The one-dimensional soft-Coulomb model of [Be–H–H]²⁺

Four electrons on a continuous line repel by w(r) = 1/√(r² + 1), in atomic units. Fixed nuclei of charges 4, 1 and 1 at x = −1.5, 0 and 1.5 attract each with v(x) = −4/√((x + 1.5)² + 1) − 1/√(x² + 1) − 1/√((x − 1.5)² + 1). E is the lowest singlet, and E′ the lowest triplet. Nuclear repulsion is not included.

Bounds, including those on v and orbital energies, are rounded outwards (lower ones down, upper ones up). Gaps come from the printed numbers.

Cutting the line at ±11 with Neumann conditions can only lower E, and v ≥ −0.590 outside. With one, two, three or four electrons out there, their repulsion dropped and the rest bounded as below, the energy is at least −9.556 − 0.590 = −10.146, −7.545 − 2 × 0.590 = −8.725, −4.166 − 3 × 0.590 = −5.936 or −4 × 0.590 = −2.360. So a lower bound for |x| < 11 holds on the whole line, up to −10.146.

At the nuclei, v(−1.5) = −4 − 1/√3.25 − 1/√10 = −4.871, v(0) = −4/√3.25 − 1 − 1/√3.25 = −3.774 and v(1.5) = −4/√10 − 1/√3.25 − 1 = −2.820. Inside the cuts, orbitals 1 to 4 have energies of at least −4.166, −3.116, −2.418, −1.857. Dropping w gives E ≥ −2 × 4.166 − 2 × 3.116 = −14.564.

A preliminary trial state gives E ≤ −10.97. Bazley's inequality w ≥ P[P(w + c)⁻¹P]⁻¹P − c holds for any projection P and shift c > 0. If P keeps the orbital products with energy under the cutoff −10.97 + 6c, all others stay at or above −10.97, and a finite matrix gives the bound. Projected singly, the pairs in the orbitals (1,1,2,2), even or odd under exchange, would trade means for harmonic means:
pair | number | ⟨w⟩ | 1/⟨1/(w + 0.1)⟩ − 0.1
(1,1) even | 1 | 0.802 | 0.761
(1,2) odd | 3 | 0.636 − 0.091 ≈ 0.545 | 0.504
(1,2) even | 1 | 0.636 + 0.091 ≈ 0.727 | 0.661
(2,2) even | 1 | 0.632 | 0.537
First order is about −14.564 + 0.802 + 3 × 0.545 + 0.727 + 0.632 ≈ −10.768. The cutoff −10.37 keeps 71 singlets and gives −10.996. The best trial state's main configurations in the first eight orbitals have these uncertified weights.
orbitals | energy | in that matrix's lowest state | in the best trial state
(1,1,2,2) | −2 × 4.166 − 2 × 3.116 = −14.564 | 0.8014 | 0.7970
(1,1,2,4) | −2 × 4.166 − 3.116 − 1.857 = −13.305 | 0.0958 | 0.0975
(1,1,2,3) | −2 × 4.166 − 3.116 − 2.418 = −13.866 | 0.0673 | 0.0681
(1,2,2,3) | −4.166 − 2 × 3.116 − 2.418 = −12.816 | 0.0242 | 0.0248
(1,1,3,3) | −2 × 4.166 − 2 × 2.418 = −13.168 | 0.0069 | 0.0070
(1,2,3,3) | −4.166 − 3.116 − 2 × 2.418 = −12.118 | 0.0012 | 0.0014
(1,1,3,4) | −2 × 4.166 − 2.418 − 1.857 = −12.607 | 0.0011 | 0.0012
all others | – | 0.0021 | 0.0030

Rayleigh–Ritz with walls at ±11 gives upper bounds, and gaps are relative to w's effect, 3.58.
c | cutoff | Neumann states | lower | upper | gap | time
0.1 | −10.37 | 71 | −10.996 | −10.979 | 0.47% | 0.14 s
0.3 | −9.17 | 187 | −10.9866 | −10.9805 | 0.17% | 0.22 s
0.7 | −6.77 | 911 | −10.9826 | −10.9811 | 0.042% | 1.1 s
So −10.9826 ≤ E ≤ −10.9811. Removing electrons in turn (the least spin is lowest, by Lieb–Mattis) leaves [Be–H–H]³⁺ in [−9.55522, −9.55485], costing 1.42588 to 1.42775, then [Be–H–H]⁴⁺ in [−7.54434, −7.54433], costing 2.01051 to 2.01089, then [Be–H–H]⁵⁺ in [−4.16576, −4.16575], costing 3.37857 to 3.37859.

The same method encloses the other state.
state | bound without w (inside the cuts) | main orbitals and weight | lower | upper | minus E
lowest triplet | −13.866 | (1,1,2,3), 82% | −10.6325 | −10.6309 | [0.3486, 0.3517]

Moving the three nuclei gives:
spacings | nuclear repulsion | that plus E | E′ − E
0.5, 0.5 | 5w(0.5) + 4w(1) = 7.3006 | [−5.1094, −5.1072] | [0.5316, 0.5380]
1, 1 | 5w(1) + 4w(2) = 5.3244 | [−6.3984, −6.3967] | [0.4752, 0.4806]
1.5, 1.5 | 5w(1.5) + 4w(3) = 4.03841 | [−6.9442, −6.9426] | [0.3486, 0.3517]
2, 2 | 5w(2) + 4w(4) = 3.2062 | [−7.1370, −7.1345] | [0.2198, 0.2289]
3, 3 | 5w(3) + 4w(6) = 2.2387 | [−7.1829, −7.1773] | [0.0730, 0.0848]
The total falls at each step outwards.